A one-dimensional cluster ABCD with contact forces

The real line holds one particle A of mass 1, one particle B of mass 1, one particle C of mass 4 and one particle D of mass 2. H = Σpᵢ²/2mᵢ + Σgᵢⱼδ(xᵢ − xⱼ) over six pairs (ħ = 1), where g(AB) = 0, g(AC) = −2, g(AD) = −3, g(BC) = −3, g(BD) = −4 and g(CD) = −2. Is ABCD stable, and where is the bottom E of its spectrum?

Decimal bounds, including those on the margin of stability, are rounded outwards (lower ones down, upper ones up). Percentages come from the printed bounds.

A pair of reduced mass μ has the cusp exp(−κ|x|), with κ = −μg: κ(AB) = 0 × 1/2 = 0, κ(AC) = 2 × 4/5 = 8/5, κ(AD) = 3 × 2/3 = 2, κ(BC) = 3 × 4/5 = 12/5, κ(BD) = 4 × 2/3 = 8/3 and κ(CD) = 2 × 4/3 = 8/3. So AC is bound at −½ × 8/5 × 2 = −8/5, AD is bound at −½ × 2 × 3 = −3, BC is bound at −½ × 12/5 × 3 = −18/5, BD is bound at −½ × 8/3 × 4 = −16/3 and CD is bound at −½ × 8/3 × 2 = −8/3.

Hall–Post: the internal kinetic energy is the sum of the pairs' relative ones with weights (mᵢ + mⱼ)/8, and each weight divides that pair's energy. That gives E ≥ −(8/5)/(5/8) − 3/(3/8) − (18/5)/(5/8) − (16/3)/(3/8) − (8/3)/(3/4) = −7672/225 ≥ −34.0978.

Barta: E is at least the least Hψ/ψ of any positive ψ. The product ψ of the six cusps cancels every δ, and decays in each gap at the rate a = Σκ of the pairs spanning it. With vᵢ = −∂ᵢ ln ψ/mᵢ, the twelve orderings up to reflection have
ordering | a | v | Hψ/ψ = −Σ½mv² | probability
ABCD | 18/5, 26/3, 22/3 | −18/5, −76/15, 1/3, 11/3 | −7421/225 | 0.0771
ABDC | 18/5, 26/3, 20/3 | −18/5, −76/15, 1, 5/3 | −5821/225 | 0.0849
ACBD | 18/5, 106/15, 22/3 | −18/5, −13/15, −4/15, 11/3 | −4829/225 | 0.0946
ACDB | 18/5, 106/15, 76/15 | −18/5, −13/15, 1, 76/15 | −4909/225 | 0.1369
ADBC | 18/5, 104/15, 20/3 | −18/5, −5/3, 4/15, 5/3 | −3341/225 | 0.1061
ADCB | 18/5, 104/15, 76/15 | −18/5, −5/3, 7/15, 76/15 | −5069/225 | 0.1396
BACD | 76/15, 26/3, 22/3 | −76/15, −18/5, 1/3, 11/3 | −7421/225 | 0.0548
BADC | 76/15, 26/3, 20/3 | −76/15, −18/5, 1, 5/3 | −5821/225 | 0.0603
BCAD | 76/15, 104/15, 22/3 | −76/15, −7/15, −2/5, 11/3 | −6029/225 | 0.0685
BDAC | 76/15, 106/15, 20/3 | −76/15, −1, 2/5, 5/3 | −4381/225 | 0.0740
CABD | 20/3, 106/15, 22/3 | −5/3, −2/5, −4/15, 11/3 | −4301/225 | 0.0511
CBAD | 20/3, 104/15, 22/3 | −5/3, −4/15, −2/5, 11/3 | −4301/225 | 0.0521
The least value, in ABCD and BACD, proves E ≥ −7421/225 ≥ −32.9823. The probabilities go as 1/Πa, and averaging with their unrounded values gives E ≤ −120577/5221 ≤ −23.0946.

The v need not be a gradient. Squaring ∂ᵢ + mᵢvᵢ proves E ≥ −max Σ½mv² whenever the separation speeds of two neighbours, before and after their exchange, add up to at least −2g: 0 for AB, 4 for AC, 6 for AD, 6 for BC, 8 for BD and 4 for CD. The optimum rounds to this, with v reversed and negated in mirror images.
ordering | v | Σ½mv²
ABCD | −3.1, −4.28, 0.31, 3.05 | 23.4589
ABDC | −3.45, −4.68, 0.52, 1.78 | 23.50965
ACBD | −3.5, −1.13, 0.28, 3.85 | 23.5405
ACDB | −3.61, −0.91, 0.94, 5.37 | 23.4743
ADBC | −4.3, −2.31, 0.49, 2.1 | 23.52115
ADCB | −4.02, −1.59, 0.56, 4.95 | 23.48675
BACD | −4.27, −3.09, 0.3, 3.08 | 23.5569
BADC | −4.69, −3.46, 0.54, 1.76 | 23.47065
BCAD | −4.5, −0.64, −0.03, 3.54 | 23.47625
BDAC | −5.33, −1.41, 0.59, 1.89 | 23.5108
CABD | −1.92, −0.29, −0.07, 4.01 | 23.4974
CBAD | −1.99, 0.15, −0.07, 3.94 | 23.4575
In ADCB, for instance, AD has 2.43 + 3.57 = 6 with DACB, DC has 2.15 + 1.85 = 4 with ACDB and CB has 4.39 + 1.61 = 6 with ADBC. Hence E ≥ −23.5569.

For an upper bound, let the rate in a gap depend freely on the two groups that it separates: a = 3.7 for A–BCD, 5 for B–ACD, 7.2 for C–ABD, 7.2 for D–ABC, 8.2 for AB–CD, 7.4 for AC–BD and 7.4 for AD–BC.
ordering | probability | v | Σ½mv² | contacts Σga
ABCD | 0.0857 | −3.7, −4.5, 0.25, 3.6 | 30.06 | −24.6 − 14.4 = −39
ABDC | 0.0857 | −3.7, −4.5, 0.5, 1.8 | 23.70 | −32.8 − 14.4 = −47.2
ACBD | 0.0950 | −3.7, −0.925, 0.2, 3.6 | 21.54 | −7.4 − 22.2 − 28.8 = −58.4
ACDB | 0.1368 | −3.7, −0.925, 1.2, 5 | 22.50 | −7.4 − 14.8 − 20 = −42.2
ADBC | 0.0950 | −3.7, −1.85, 0.2, 1.8 | 16.77 | −11.1 − 29.6 − 21.6 = −62.3
ADCB | 0.1368 | −3.7, −1.85, 0.6, 5 | 23.49 | −11.1 − 14.8 − 15 = −40.9
BACD | 0.0634 | −5, −3.2, 0.25, 3.6 | 30.71 | −16.4 − 14.4 = −30.8
BADC | 0.0634 | −5, −3.2, 0.5, 1.8 | 24.35 | −24.6 − 14.4 = −39
BCAD | 0.0703 | −5, −0.6, 0.2, 3.6 | 26.20 | −15 − 14.8 − 21.6 = −51.4
BDAC | 0.0703 | −5, −1.2, 0.2, 1.8 | 20.44 | −20 − 22.2 − 14.4 = −56.6
CABD | 0.0488 | −1.8, −0.2, 0.2, 3.6 | 19.48 | −14.4 − 28.8 = −43.2
CBAD | 0.0488 | −1.8, −0.2, 0.2, 3.6 | 19.48 | −21.6 − 21.6 = −43.2
The unrounded entries give E ≤ −23.2474, and sums of 3, 8 and 24 such functions give −23.2658, −23.3172 and −23.3504 (1.2 s).

Against E ≤ −23.3504, relative gaps are 46% for Hall–Post, 41% for Barta and 0.62% for the unrounded v, whose bound is −23.4961 (30 ms). Uncertified, the optimum's multipliers (and the trial state) give probability 0.136 (0.136) to ADCB, 0.135 (0.135) to ACDB and 0.094 (0.096) to ACBD, the trial state's three likeliest orderings, while ⟨δ⟩ is 1.92 (1.95) for AB, 2.72 (2.73) for AC, 2.83 (2.79) for AD, 3.54 (3.50) for BC, 3.56 (3.51) for BD and 4.11 (4.16) for CD.

The same bound on the fragments gives thresholds of at least −15.7631 for A + BCD, at least −9.7482 for B + ACD, at least −8.5604 for C + ABD, −104/15 for AC + BD, −33/5 for AD + BC, at least −5.2454 for D + ABC and −8/3 for AB + CD. So ABCD is stable, by at least 7.5873, or about 32% of |E|.